A particle in a convex octagon

The vertices are A(1, 0), B(3, 0), C(5, 1), D(5, 2), E(3, 4), F(2, 4), G(0, 2) and H(0, 1). Bound the lowest eigenvalue λ of the continuum −∇² with hard walls.

Bounds are rounded outwards (lower ones down, upper ones up), and mean energies are rounded up. Gaps and errors come from the printed bounds.

Each side has a linear function d that vanishes on it, and a point's distance from it is d/|∇d|.

side | function | length | value at (5/2, 2) | length/distance
AB | d₁ = y | 2 | 2 | 1
BC | d₂ = 2y + 3 − x | √5 | 9/2 | 10/9
CD | d₃ = 5 − x | 1 | 5/2 | 2/5
DE | d₄ = 7 − x − y | 2√2 | 5/2 | 8/5
EF | d₅ = 4 − y | 1 | 2 | 1/2
FG | d₆ = x + 2 − y | 2√2 | 5/2 | 8/5
GH | d₇ = x | 1 | 5/2 | 2/5
HA | d₈ = x + y − 1 | √2 | 7/2 | 4/7

The area is S = 14.5, the perimeter P = 14.307, and the last column adds up to Q = 7.1825. As 2d₁ + d₄ + d₆ = 9, the inradius is R ≤ 9/(2 + √2 + √2) ≤ 1.864. With j = 2.4048255… the first zero of J₀, the classical inequalities for convex regions give:

name | inequality | bound
Hersch | λ ≥ (π/2R)² | 0.7101
Makai | λ ≥ (πP/4S)² | 0.6005
Faber–Krahn | λ ≥ πj²/S | 1.252
Pólya–Szegő | λ ≤ j²Q/2S | 1.433
Pólya | λ ≤ (πP/2S)² | 2.403

Next, |∇ψ|² = (1/13)(2∂xψ − 3∂yψ)² + (1/13)(3∂xψ + 2∂yψ)². The longest chords in these directions are (9/8)×(2, −3) (between F and (17/4, 5/8)) and (6/5)×(3, 2) (between H and (18/5, 17/5)). On a chord t×v, the squared derivative along v costs at least π²/t², so λ ≥ π²(64/1053 + 25/468) ≥ 1.127.

Barta's bound is the infimum of −∇²φ/φ for a positive φ. With φ = d₁^0.2 d₂^0.8 d₃^0.4 d₄^0.7 d₅^0.4 d₆^0.7 d₇^0.3 d₈^0.8 that ratio is

0.16/d₁² + 0.8/d₂² + 0.24/d₃² + 0.42/d₄² + 0.24/d₅² + 0.42/d₆² + 0.21/d₇² + 0.32/d₈² − 0.64/(d₁d₂) + 0.28/(d₁d₄) + 0.16/(d₁d₅) + 0.28/(d₁d₆) − 0.32/(d₁d₈) − 0.64/(d₂d₃) + 1.12/(d₂d₄) + 1.28/(d₂d₅) + 3.36/(d₂d₆) + 0.48/(d₂d₇) − 1.28/(d₂d₈) − 0.56/(d₃d₄) + 0.56/(d₃d₆) + 0.24/(d₃d₇) + 0.64/(d₃d₈) − 0.56/(d₄d₅) + 0.42/(d₄d₇) + 2.24/(d₄d₈) − 0.56/(d₅d₆) + 0.64/(d₅d₈) − 0.42/(d₆d₇) − 0.48/(d₇d₈).

Exact Bernstein coefficients on 9 triangles show it to be at least 1.01. At (2.3, 1.6), where d = (1.6, 3.9, 2.7, 3.1, 2.4, 2.7, 2.3, 2.9), it is 1.017. This bound is below Faber–Krahn's.

Crouzeix–Raviart elements prove λ₂ ≥ 2.98, so Temple's bound is mean − variance/(2.98 − mean). The trial states are d₁d₂d₃d₄d₅d₆d₇d₈ times a polynomial. The mean energy and variance below belong to the polynomial that is best for Temple, and Rayleigh's upper bound has its own.

degree | terms | mean | variance | Temple | Rayleigh | gap/Rayleigh | time
0 | 1 | 1.471 | 1.182 | 0.687 | 1.471 | 53% | 9 ms
1 | 3 | 1.496 | 1.168 | 0.708 | 1.461 | 52% | 10 ms
2 | 6 | 1.430 | 0.975 | 0.800 | 1.375 | 42% | 10 ms
4 | 15 | 1.425 | 0.730 | 0.955 | 1.352 | 29% | 20 ms
6 | 28 | 1.406 | 0.5684 | 1.044 | 1.345 | 22% | 40 ms
8 | 45 | 1.394 | 0.460 | 1.103 | 1.3430 | 18% | 60 ms

Lehmann–Goerisch with 966 quintic finite-element functions gives 1.341289 ≤ λ ≤ 1.341292. Measured from the latter, Temple's error at degree 8 is about 140 times Rayleigh's. At B, with 153.4°, ψ grows as r^1.17, but these polynomials as r².